Quantum bond vibrations in a C₂₀H₁₆ skeleton with three six-membered rings

In a Su–Schrieffer–Heeger model without Coulomb terms, 20 π electrons in all, each of spin ½, move on 20 carbon atoms, bonded along 1–2–3–4–5–6–7–8–9–10–11–6, 5–20–19–18–7, 9–12–13–14–15–16–17–12. The one-electron matrix h has −t on each of the 22 bonds, and each t is the coordinate of its own untruncated oscillator, with the potential (t − 1)²/κ and the quantum ω. In units of an unstrained bond's hopping, κ = 1 and ω = 0.05. Enclose the ground energy E, counted from the free oscillators' zero-point energy.

Bounds are rounded outwards (lower ones down, upper ones up), and both terms of a bond's energy are rounded so as to lower it. The tables' gaps come from the printed numbers.

At t = 1, det(x + h) = (x − 1)(x + 1)(x¹⁸ − 21x¹⁶ + 181x¹⁴ − 834x¹² + 2243x¹⁰ − 3605x⁸ + 3399x⁶ − 1763x⁴ + 437x² − 36). The occupied Hückel levels are −2.421, −2.152, −1.790, −1.597, −1.352, −1.217, −1.000, −0.900, −0.695, −0.392, which before rounding give −27.030. A Lewis structure that doubles 1–2, 3–4, 5–20, 6–11, 7–8, 9–10, 12–17, 13–14, 15–16, 18–19, at t = 2, gives E ≤ −10·3 = −30.

At any geometry the electrons' energy is at least −tr|X|, with X = h − μ, and tr|X| ≤ tr(A + XA⁻¹X)/2 for every matrix A > 0. That is quadratic in the t's, so H lies above a set of softened harmonic oscillators. For μ = 0 and a diagonal A, each atom adds −A/2. A bond gains −ct², with c the mean of 1/A on its two atoms, and its ground energy is −c/(1 − κc) + (ω/2)(√(1 − κc) − 1).
A = 2.5, as in McClelland's bound, gives E ≥ −20·1.25 − 22(0.6667 + 0.0057) = −39.7928. Better, take A = 1.9 on the one atom with one bond, 2.4 on the 14 atoms with two bonds and 2.8 on the five atoms with three bonds:
one bond of type 1–2: c = 215/456, 1 − κc = 241/456, energy −0.8922 − 0.0069
nine bonds of type 2–2: c = 5/12, 1 − κc = 7/12, energy −0.7143 − 0.006
nine bonds of type 2–3: c = 65/168, 1 − κc = 103/168, energy −0.6311 − 0.0055
three bonds of type 3–3: c = 5/14, 1 − κc = 9/14, energy −0.5556 − 0.005
So E ≥ −(1·1.9 + 14·2.4 + 5·2.8)/2 − 1·0.8991 − 9·0.7203 − 9·0.6366 − 3·0.5606 = −39.543.

From above, relaxing the bonds to t = 1 + κp, with p the bond order, moves the levels to −3.80, −3.44, −2.92, −2.64, −2.19, −1.91, −1.68, −1.54, −1.24, −0.88, at an elastic cost of 8.764. From the unrounded levels, that determinant gives E ≤ −35.700, and mixing in states with one phonon and one electron–hole pair gives E ≤ −35.742 (50 ms). The unrounded levels' HOMO–LUMO gap goes from 0.783 to 1.752. The tables give upper minus lower bound relative to the upper bound's gain over Hückel, here 8.712. The choice A = |X|, with μ at the Fermi level, makes the inequality exact at one geometry. At the relaxed one its diagonal is 1.81, 2.28, 2.13, 2.13, 2.43, 2.43, 2.50, 2.07, 2.45, 2.16, 2.17, 2.47, 2.17, 2.23, 2.19, 2.23, 2.17, 2.11, 2.22, 2.11. The first two rows are worked above, and each later bound is a separate certificate with a full matrix A.
A | E ≥ | gap
a number | −39.7928 | 46%
by number of bonds | −39.543 | 44%
|X| with every t ≈ 1.61 | −39.837 | 47%
|X| at the relaxed geometry | −35.880 | 1.6%
optimized (10 ms) | −35.879 | 1.6%

At the relaxed geometry the comparison potential touches the true one and is convex, so for classical nuclei that geometry is the global minimum (to 10⁻⁶ in energy). The optimized A leaves frequencies of 0.52 to 0.80 times ω. Against the determinant it loses 0.179, 0.48% of that in the potential's minimum and 99.52% in zero-point energy, while the phonon admixture gains 0.042. Uncertified:
bonds | Hückel p | relaxed t | mean t in the lower bound
1–2 | 0.87 | 1.93 | 1.93
2–3 | 0.48 | 1.35 | 1.36
3–4 | 0.79 | 1.88 | 1.87
4–5 | 0.46 | 1.36 | 1.36
5–6 | 0.50 | 1.50 | 1.50
5–20 | 0.64 | 1.70 | 1.69
6–7 | 0.52 | 1.56 | 1.55
6–11 | 0.57 | 1.53 | 1.53
7–8 | 0.57 | 1.54 | 1.54
7–18 | 0.55 | 1.52 | 1.52
8–9 | 0.67 | 1.72 | 1.71
9–10 | 0.56 | 1.53 | 1.53
9–12 | 0.37 | 1.31 | 1.31
10–11 | 0.73 | 1.76 | 1.76
12–13, 12–17 | 0.62 | 1.63 | 1.63
13–14, 16–17 | 0.68 | 1.68 | 1.67
14–15, 15–16 | 0.66 | 1.66 | 1.66
18–19 | 0.71 | 1.75 | 1.74
19–20 | 0.63 | 1.58 | 1.58

one change | range of relaxed t | E ≥, relaxed A | E ≥, optimized A | E ≤ | gap
ω = 0.03 | as above | −35.808 | −35.808 | −35.725 | 0.95%
ω = 0.3 | as above | −36.773 | −36.743 | −35.925 | 9.2%
ω = 0.5 | as above | −37.487 | −37.409 | −36.048 | 15%
ω = 1 | as above | −39.273 | −38.993 | −36.297 | 29%
κ = 0.1 | 1.04 to 1.09 | −27.913 | −27.913 | −27.894 | 2.2%
κ = 0.2 | 1.07 to 1.18 | −28.796 | −28.796 | −28.760 | 2.1%
κ = 0.3 | 1.10 to 1.27 | −29.679 | −29.679 | −29.628 | 2.0%
κ = 1.2 | 1.35 to 2.13 | −37.659 | −37.658 | −37.502 | 1.5%
κ = 1.5 | 1.42 to 2.43 | −40.337 | −40.336 | −40.154 | 1.4%